The monomer–dimer gas on the NbO net with two types of bond

The infinite NbO net has sites A, B and C in each cell (r₁,r₂,r₃). With a bare letter meaning cell 0, the bonds of type 1 are the translates of A–B, A–B(−1,−1,0), A–C and A–C(−1,0,−1); those of type 2 are the translates of B–C(0,1,0) and B–C(0,0,−1). Dimers cover bonds, no two sharing a site, with activity 2z on type 1 and z on type 2, where z = 1. Bound the pressure p = lim (ln Z)/N per site.

Bounds are rounded outwards (lower ones down, upper ones up), and the gaps between them come from the printed numbers.

By Heilmann–Lieb the matching polynomial's roots are real, with squares x ≤ 4×6 = 24, as a path continues along bonds of total weight at most 6. So p is the mean of g(x) = ½ ln(1 + x), whose derivatives alternate in sign. By Godsil, ⟨xᵏ⟩ counts closed walks of length 2k on the tree of self-avoiding paths, each outward step weighted by its activity over z.

From A, the paths of 1, 2, … steps weigh 8, 32, 176, 848, 4112, and the closed walks of 2, 4, … steps 8, 8² + 4×2×4 = 96, 8³ + 2×8×32 + 4×2×4² + 176 = 1328, then 19872 and 312624.
From B or C, the paths of 1, 2, … steps weigh 6, 34, 154, 778, 3850, and the closed walks of 2, 4, … steps 6, 6² + 2×2×6 + 2×5 = 70, 6³ + 2×6×34 + 2×2×6² + 2×5² + 154 = 972, then 14646 and 231828.
With four rings of 6 bonds per cell, of total weight 64, the mean first departs from that on the tree of all non-reversing paths at k = 6: 12681272/3 − 12×64/3 = 12680504/3.

For k = 0, 1, …, the moments mₖ = ⟨xᵏ⟩ begin 1, 20/3, 236/3, 3272/3, 16388, 258760, 12680504/3, 212333456/3. The means of (24 − x)xᵏ begin 52/3, 244/3, 2392/3, 9788, 134552, 5950216/3.

A Gauss, Radau or Lobatto rule replaces the spectrum by a few weighted nodes with the same moments up to order K, fixing none, one or both ends of x's range as nodes. The others are the roots of a polynomial that is orthogonal under the weight which vanishes at those ends. The rule integrates a Hermite interpolant of g, whose remainder has one sign, so rules with a node at 0 give lower bounds and the others upper bounds.
K = 1: Lobatto gives (13/18) g(0) + (5/18) g(24), so p ≥ 0.447.
   Gauss gives g(20/3), so p ≤ 1.019.
K = 2: Radau gives (77/177) g(0) + (100/177) g(59/5), so p ≥ 0.720.
   Radau gives (676/753) g(61/13) + (77/753) g(24) ≈ 0.781 + 0.165, so p ≤ 0.946.
K = 3: Lobatto gives 0.3765 g(0) + 0.5844 g(598/61) + (203/5196) g(24) ≈ 0 + 0.695 + 0.063, so p ≥ 0.758.
   Gauss, from the roots of 11x² − 182x + 348, gives 0.6324 g((91 − √4453)/11) + 0.36763 g((91 + √4453)/11) ≈ 0.3684 + 0.5019, so p ≤ 0.871.
K = 4: Radau, from the roots of 609x² − 13193x + 56045, gives 0.2855 g(0) + 0.4639 g(5.802) + 0.2506 g(15.86) ≈ 0 + 0.4447 + 0.3540, so p ≥ 0.798.
   Radau, from the roots of 4053x² − 58955x + 90197, gives 0.5708 g(1.737) + 0.4134 g(12.81) + 0.0158443 g(24) ≈ 0.287 + 0.543 + 0.026, so p ≤ 0.856.
K = 5: Lobatto, from the roots of 90197x² − 1765836x + 6456291, gives 0.2595 g(0) + 0.4355 g(4.865) + 0.2985 g(14.71) + 0.006510 g(24) ≈ 0 + 0.385 + 0.411 + 0.010, so p ≥ 0.806.
   Gauss, from the roots of 47999x³ − 1277304x² + 8346517x − 7513108, gives 0.4564 g(1.068) + 0.3657 g(8.710) + 0.1779 g(16.83) ≈ 0.166 + 0.416 + 0.256, so p ≤ 0.838.

Gaps are relative to the last row's midpoint, p ≈ 0.825, and some odd K are skipped.
K | p ≥ | p ≤ | gap/p
6 | 0.817 | 0.834 | 2.1%
7 | 0.8193 | 0.8289 | 1.2%
8 | 0.8223 | 0.8278 | 0.67%
10 | 0.8239 | 0.8258 | 0.23%
12 | 0.82450 | 0.82513 | 0.076%
13 | 0.82457 | 0.82495 | 0.046%
These rules and 13 exact moments took 0.6 s. The Mayer series begins 10/3 − 59/3 + 1636/9 − 4097/2 ≈ −1883, with growing terms. Over a range of z, K = 8 gives:
z | p ≥ | p ≤
1/4 | 0.41122 | 0.41134
1/2 | 0.5992 | 0.6004
1 | 0.8223 | 0.8278
2 | 1.071 | 1.090
4 | 1.338 | 1.381
10 | 1.706 | 1.798

The covered share of the sites is ρ = ⟨zx/(1 + zx)⟩. Its derivatives in x alternate too, and the rules without the top node are Padé approximants. These are the first few.
ρ ≤ 20z/(3 + 20z) ≤ 0.8696
ρ ≥ 100z/(15 + 177z) ≥ 0.5208
ρ ≤ (220z + 1044z²)/(33 + 546z + 1044z²) ≤ 0.7789
ρ ≥ (12180z + 120136z²)/(1827 + 39579z + 168135z²) ≥ 0.6314
ρ ≤ (959980z + 14218316z² + 22539324z³)/(143997 + 3831912z + 25039551z² + 22539324z³) ≤ 0.7317
K = 13 gives 0.6949 ≤ ρ ≤ 0.6973. The Bethe approximation, which ignores rings, gives p ≈ 0.82465, and that is not excluded by the bounds.